A donor in a parabolic wire

The confinement has ω_x = 0.1 and ω_y = 0.25. In effective atomic units and without spin, H = ½p² + 0.005x² + 0.03125y² − 1/r. Enclose E, the lowest level with odd parity under x → −x, even parity under y → −y and even parity under z → −z, in the 3D continuum.

Bounds, including intermediate ones, are rounded outwards (lower ones down, upper ones up). Gaps and percentages come from the printed numbers.

Expanded, H = H₀ − 1/r with H₀ = ½p² + 0.005x² + 0.03125y². Its normal modes have Ω = 0.1 along x, with one quantum of 0.1 for the odd parity; Ω = 0.25 along y, and motion along z is free. So its spectrum in the sector starts at E₀ = 0.275.

Dropping the harmonic terms leaves the Coulomb level n = 2, so E ≥ −1/8. Giving 0.35p² to the attraction puts its level n = 2 at −0.125/0.7. Then H₀ − 0.35p² starts at 0.275·√0.3 ≥ 0.1506. Together, E ≥ −0.0280. From above, the trial function r e^(−λr) with nℓ, abs(m) = 2p, 1 has ⟨H⟩ = 0.5λ² − 0.5λ + 0.069375/λ², and λ = 0.79 gives E ≤ 0.0283.

To prove E ≥ ε, show that H − ε has no negative eigenvalue. For a share t of the kinetic energy, write H − ε = [t(p² + λ²)/2 − 1/r] + W. The bracket is diagonal in the Sturmians, which are Coulomb functions with the common exponent λ and ⟨1/r⟩ = 1. Its entries are tλn − 1, with n = radial nodes + ℓ + 1, so only the first few are negative. If W ≥ 0, then W ≥ WP(PWP)⁻¹PW for any projector P (Aronszajn), and with P on a few Sturmians that leaves a finite matrix. For one function φ, with w = ⟨s, Wφ⟩ on each Sturmian s, the determinant changes sign, so that one negative eigenvalue is lifted, if ⟨φ, Wφ⟩ + Σw²/(tλn − 1) < 0. Sturmians left out of a table have w = 0.

Take t = 0.494, λ = 0.9 and ε = −0.0055. Then H₀ − 0.247p² starts at 0.275·√0.506 ≥ 0.19561. That is at least ε + tλ²/2 = 0.19457, so W ≥ 0. For the single Sturmian φ with nℓ, abs(m) = 2p, 1,
  Wφ = [0.9108/r − 0.3995 + 0.005x² + 0.03125y²]φ.
The table has each operator's element between s and φ at λ = 1. By scaling, w is their sum with the weights −0.3995/0.9 ≈ −0.44389, 0.005/0.9³ ≈ 0.0068587 and 0.03125/0.9³ ≈ 0.042867, plus 0.9108 for s = φ.
s (nℓ, abs(m)) | overlap | x² | y² | w | tλn − 1 | w²/(tλn − 1)
2p, 1 | 2 | 9 | 3 | 0.21335 | −0.1108 | −0.41081
3p, 1 | −1 | −27/2 | −9/2 | 0.15840 | 0.3338 | 0.075166
4p, 1 | 0 | 27√10/10 | 9√10/10 | 0.18056 | 0.7784 | 0.041883
4f, 3 | 0 | 6 | −6 | −0.21605 | 0.7784 | 0.059966
4f, 1 | 0 | −6√15/5 | −2√15/5 | −0.098286 | 0.7784 | 0.012410
5p, 1 | 0 | −9√5/10 | −3√5/10 | −0.042559 | 1.223 | 0.00148
5f, 3 | 0 | −3√2/2 | 3√2/2 | 0.076385 | 1.223 | 0.0047708
5f, 1 | 0 | 3√30/10 | √30/10 | 0.034749 | 1.223 | 9.87e-4
The last column and ⟨φ, Wφ⟩ = 0.21335 add up to −8.0e-4 < 0. That lifts the bracket's only negative entry, so E ≥ −0.0055.

Now P takes all Sturmians with n ≤ N. The upper bound is Rayleigh–Ritz's in the same shells, with its own λ, and both are checked in interval arithmetic.
N | functions | λ | t | lower | upper | gap/binding | seconds, given λ
2 | 1 | 0.9 | 0.494 | −0.0054 | 0.029 | 0.13 | 0.01
3 | 2 | 1.2 | 0.32 | −0.0052 | 0.021 | 0.096 | 0.01
4 | 5 | 0.95 | 0.449 | 0.0011 | 0.0056 | 0.017 | 0.02
6 | 14 | 1.2 | 0.31 | 0.00242 | 0.00336 | 0.0035 | 0.01
8 | 30 | 1.2 | 0.31 | 0.002983 | 0.003065 | 3.0e-4 | 0.02
11 | 70 | 1.2 | 0.31 | 0.0030330 | 0.0030389 | 2.2e-5 | 0.03
15 | 168 | 1.5 | 0.21 | 0.00303698 | 0.00303713 | 5.5e-7 | 0.1
The binding energy obeys 0.27196287 ≤ E₀ − E ≤ 0.27196302, and relative gaps use its lower end. The earlier lower bounds fall short of the best upper one by 47% (free atom), 11% (shared kinetic energy) and 3.1% (one-function projection). For a host like InAs (mass 0.023, permittivity 15) the energy unit is 2.78 meV, so this level lies about 0.756 meV below E₀.

Perturbation theory from −1/8 adds 0.2775 at first order, and −0.9035 (ℓ = 1) and −0.5190 (ℓ = 3) at second order. Its total, −1.27, is below the best lower bound by 468% of the binding energy.

Keeping only the lowest angular momenta, at N = 11 and the same λ, with t searched afresh:
max ℓ | its weight in ψ at N = 15 (uncertified) | lower | upper
1 | 0.9660 | −0.0031 | 0.018
3 | 0.0322 | 0.00220 | 0.0043
5 | 0.0016 | 0.00292 | 0.00315
7 | 1.1e-4 | 0.003019 | 0.003049

The best Ritz function's moments (uncertified), with the first trial's in brackets, are ⟨1/r⟩ ≈ 0.356 (0.395), ⟨x²⟩ ≈ 8.02 (7.21), ⟨y²⟩ ≈ 1.61 (2.40) and ⟨z²⟩ ≈ 3.50 (2.40).

Varying a factor on the confining frequencies:
factor | E₀ | binding at least | at most
0.3 | 0.0825 | 0.18776 | 0.18779
0.7 | 0.1925 | 0.24120 | 0.24122
1 | 0.275 | 0.27196 | 0.27197
1.4 | 0.385 | 0.30628 | 0.30632

The sector's lowest level of H + gy² is concave in g, and its slope is the mean ⟨y²⟩. So the chords between lower bounds at ±g and E ≤ 0.00303713 enclose that mean.
g | lower at g | lower at −g | mean ≥ | ≤
0.002 | 0.00622237 | −0.00022646 | 1.592 | 1.632
0.0001 | 0.00319806 | 0.00287572 | 1.6093 | 1.6141
0.00002 | 0.00306921 | 0.00300475 | 1.604 | 1.619